Handy–Bessis bounds for the asymmetric double well x⁶ + 3x³ − 0.5x² − 0.5x

A particle on the whole line has H = p² + V, with V = x⁶ + 3x³ − 0.5x² − 0.5x and ħ = 2m = 1. V has a local minimum of −2.34 at x ≈ −1.17; a local minimum of −0.113 at x ≈ 0.295; a local maximum of 0.0564 at x ≈ −0.187. Bound the lowest level, E₀.

Bounds, including derived ones, are rounded outwards (lower ones down, upper ones up). Widths come from the printed numbers.

The lowest state has no node, so μₜ = ∫xᵗψ dx are the moments of a positive measure. For a test function h, (H − E)h = R with
  R = −h″ + (x⁶ + 3x³ − 0.5x² − 0.5x − E)h.
At E = E₀, ∫Rψ dx = 0. Taking h = xᵗ gives
  μₜ₊₆ + 3μₜ₊₃ − 0.5μₜ₊₂ − 0.5μₜ₊₁ − Eμₜ − t(t − 1)μₜ₋₂ = 0
With μ₀ = 1, in terms of E, μ₁, μ₂, μ₃, μ₄ and μ₅,
  μ₆ = E + 0.5μ₁ + 0.5μ₂ − 3μ₃
  μ₇ = Eμ₁ + 0.5μ₂ + 0.5μ₃ − 3μ₄
  μ₈ = 2 + Eμ₂ + 0.5μ₃ + 0.5μ₄ − 3μ₅
  μ₉ = −3E + 4.5μ₁ − 1.5μ₂ + 9μ₃ + Eμ₃ + 0.5μ₄ + 0.5μ₅

Their Hankel matrix must be positive. For instance,
  μ₄μ₆ − μ₅² = Eμ₄ + 0.5μ₁μ₄ + 0.5μ₂μ₄ − 3μ₃μ₄ − μ₅² ≥ 0
Where that fails, some h has R > 0, which the integral above forbids at E₀. At E = −0.5,
  h = x⁶ − 5x⁴ + 4x³ − 13x + 27
  h″ = 30x⁴ − 60x² + 24x
  R = x¹² − 5x¹⁰ + 7x⁹ − 0.5x⁸ − 28.5x⁷ + 42x⁶ + 0.5x⁵ − 73.5x⁴ + 89.5x³ + 53x² − 44x + 13.5
R is positive, with minimum 0.43 at x ≈ −1.14. As h > 0 too, the local energy E + R/h exceeds E, and E₀ > −0.5 (Barta).
At E = 1.7,
  h = x⁶ + 2x⁵ − 20x⁴ − 30x³ + 130x² + 100x − 165
  h″ = 30x⁴ + 40x³ − 240x² − 180x + 260
  R = x¹² + 2x¹¹ − 20x¹⁰ − 27x⁹ + 135.5x⁸ + 38.5x⁷ − 247.7x⁶ + 411.6x⁵ + 254x⁴ − 599x³ + 51.5x² + 92.5x + 20.5
R is positive, with minimum 4.5 at x ≈ −1.55. Here h changes sign at x ≈ −1.62 and 0.914. Kept only where h < 0, so that hR < 0, the test function is a trial state of energy below E, so E₀ < 1.7.
The table has the best bounds found as more moments are used, each with an exactly checked h. Diagonalization guides the search for E. The interval's width is relative to the first excitation energy, E₁ − E₀ ≈ 2.82.

moments up to | matrix size | E₀ | width | seconds
x⁶ | 4 | ≥ −2.4 | — | 0.02
x⁸ | 5 | ≥ −2.4 | — | 0.02
x¹⁰ | 6 | ≥ −1.5 | — | 0.03
x¹² | 7 | [−0.3, 1.4] | 0.60 | 0.03
x¹⁴ | 8 | [−0.2, 0.84] | 0.37 | 0.04
x¹⁶ | 9 | [0.10, 0.56] | 0.16 | 0.05
x²⁰ | 11 | [0.343, 0.435] | 0.033 | 0.07
x²⁴ | 13 | [0.386, 0.404] | 0.0064 | 0.1
x²⁸ | 15 | [0.3893, 0.3922] | 0.0010 | 0.2
x³² | 17 | [0.39116, 0.39163] | 1.7×10⁻⁴ | 0.2
x⁴⁰ | 21 | [0.391366, 0.3913775] | 4.1×10⁻⁶ | 0.4

Any positive factor may multiply both the measure and the test function, which changes the recursion. With moments up to x²⁰, and factors scaled to the diagonalized state's size:

factor | E₀ | width
exp(−0.2x²) | [0.369, 0.439] | 0.025
exp(−0.4x²) | [0.376, 0.431] | 0.020
exp(−x²) | [0.366, 0.400] | 0.012
exp(−0.07x⁴) | [0.3871, 0.405] | 0.0063
exp(−0.2x⁴) | [0.3904, 0.3925] | 7.4×10⁻⁴
exp(−0.4x⁴) | ≤ 0.400 | —

With the factor exp(−0.2x⁴),
  R = −h″ + 1.6x³h′ + (0.36x⁶ + 3x³ + 1.9x² − 0.5x − E)h
  0.36μₜ₊₆ + 3μₜ₊₃ + 0.1(16t + 19)μₜ₊₂ − 0.5μₜ₊₁ − Eμₜ − t(t − 1)μₜ₋₂ = 0
At E = 0.36,
  h = x⁸ − x⁷ − 10x⁶ + 10x⁵ + 33x⁴ − 12x³ − 40x² − 123x + 221
  h′ = 8x⁷ − 7x⁶ − 60x⁵ + 50x⁴ + 132x³ − 36x² − 80x − 123
  h″ = 56x⁶ − 42x⁵ − 300x⁴ + 200x³ + 396x² − 72x − 80
  R = 0.36x¹⁴ − 0.36x¹³ − 3.6x¹² + 6.6x¹¹ + 23.58x¹⁰ − 47.92x⁹ − 99.26x⁸ + 159.08x⁷ + 260.06x⁶ − 178.5x⁵ − 278.88x⁴ + 56.82x³ + 99.8x² + 5.78x + 0.44
R is positive, with minimum 0.34 at x ≈ −0.908. Also h > 0, so E₀ > 0.36.
At E = 0.46,
  h = x⁸ + 20x⁷ + 140x⁶ − 170x⁵ − 560x⁴ + 150x³ + 790x² + 2700x − 4460
  h′ = 8x⁷ + 140x⁶ + 840x⁵ − 850x⁴ − 2240x³ + 450x² + 1580x + 2700
  h″ = 56x⁶ + 840x⁵ + 4200x⁴ − 3400x³ − 6720x² + 900x + 1580
  R = 0.36x¹⁴ + 7.2x¹³ + 50.4x¹² − 58.2x¹¹ − 126.9x¹⁰ + 735.5x⁹ + 1373.94x⁸ − 2470.2x⁷ − 5839x⁶ + 2893.2x⁵ + 8111.6x⁴ − 994x³ − 3467.4x² + 88x + 471.6
R is positive, with minimum 8.7 at x ≈ 0.543. Here h changes sign at x ≈ −2.24 and 1.61, so E₀ < 0.46.

moments up to | E₀ with this factor | width | seconds
x⁶ | ≥ −1.1 | — | 0.02
x⁸ | [−0.09, 1.9] | 0.71 | 0.02
x¹⁰ | [0.09, 0.85] | 0.27 | 0.03
x¹² | [0.21, 0.48] | 0.096 | 0.03
x¹⁴ | [0.369, 0.437] | 0.024 | 0.04
x¹⁶ | [0.382, 0.401] | 0.0067 | 0.05
x²⁰ | [0.3904, 0.3925] | 7.4×10⁻⁴ | 0.07
x²⁴ | [0.39130, 0.39148] | 6.4×10⁻⁵ | 0.1
x²⁸ | [0.3913697, 0.391384] | 5.1×10⁻⁶ | 0.1
x³² | [0.39137424, 0.3913755] | 4.5×10⁻⁷ | 0.2
x⁴⁰ | [0.39137459, 0.39137461] | 7.1×10⁻⁹ | 0.4

E₀ is concave in the coefficient of x in V, with slope ⟨x⟩. The same method gives E₀ ≥ 0.4916589 at −0.7 and E₀ ≥ 0.2820134 at −0.3. The chords to E₀ ≤ 0.39137461 at −0.5 put ⟨x⟩ in [−0.547, −0.501], and diagonalization gives −0.525.

Perturbation theory about the oscillator 4x², whose lowest state is exp(−x²), multiplies that state by 1 + h₁ + h₂ + …, with
  h₁ = (−96x + 171x² − 96x³ − 30x⁴ − 16x⁶)/384
  h₂ = (−1179360x + 2043405x² − 1169280x³ + 1810935x⁴ − 350784x⁵ + 37380x⁶ + 447360x⁷ − 64260x⁸ + 107520x⁹ + 49728x¹⁰ + 8960x¹²)/10321920
Its partial sums, of the terms as rounded, compare with the best bounds on E₀ as follows.

order | energy term | sum | (sum − nearer bound)/(E₁ − E₀)
0 and 1 | 71/64 ≈ 1.109 | 1.109 | 0.25
2 | −6487/16384 ≈ −0.396 | 0.713 | 0.11
3 | ≈ 0.185 | 0.898 | 0.18
4 | ≈ −2.326 | −1.428 | −0.65
5 | ≈ 20.142 | 18.714 | 6.5
6 | ≈ −265.797 | −247.083 | −88

Let E* be the lowest level for V = x⁶ + 3x³ − 0.5x² − 0.25x. With test functions exp(−0.2x⁴) h,
  R = −h″ + 1.6x³h′ + (0.36x⁶ + 3x³ + 1.9x² − 0.25x − E)h
  0.36μₜ₊₆ + 3μₜ₊₃ + 0.1(16t + 19)μₜ₊₂ − 0.25μₜ₊₁ − Eμₜ − t(t − 1)μₜ₋₂ = 0
  μ₆ = (100E + 25μ₁ − 190μ₂ − 300μ₃)/36
  μ₇ = (100Eμ₁ + 25μ₂ − 350μ₃ − 300μ₄)/36
  μ₈ = (200 + 100Eμ₂ + 25μ₃ − 510μ₄ − 300μ₅)/36
At E = 0,
  h = x⁶ + 10x⁵ + 30x⁴ − 20x³ − 5x² − 400x + 590
  h′ = 6x⁵ + 50x⁴ + 120x³ − 60x² − 10x − 400
  h″ = 30x⁴ + 200x³ + 360x² − 120x − 10
  R = 0.36x¹² + 3.6x¹¹ + 10.8x¹⁰ − 4.2x⁹ + 39.7x⁸ + 44.75x⁷ + 398.9x⁶ − 156.5x⁵ − 1250.5x⁴ + 171.25x³ + 861x² − 27.5x + 10
R is positive, with minimum 8.5 at x ≈ −1.11. Also h > 0, so E* > 0.
At E = 0.35,
  h = x⁶ − x⁵ − 4x⁴ + 3.7x² + 33x − 44
  h′ = 6x⁵ − 5x⁴ − 16x³ + 7.4x + 33
  h″ = 30x⁴ − 20x³ − 48x² + 7.4
  R = 0.36x¹² − 0.36x¹¹ − 1.44x¹⁰ + 3x⁹ + 9.832x⁸ − 10.27x⁷ − 49.14x⁶ + 12.45x⁵ + 89.27x⁴ + 2.575x³ − 45.145x² − 0.55x + 8
R is positive, with minimum 0.10 at x ≈ −0.655. Here h changes sign at x ≈ −2.30 and 1.76, so E* < 0.35.
Moments up to x⁴⁰ put E* in [0.25333210, 0.25333211], and E* − E₀ in [−0.13804251, −0.13804248].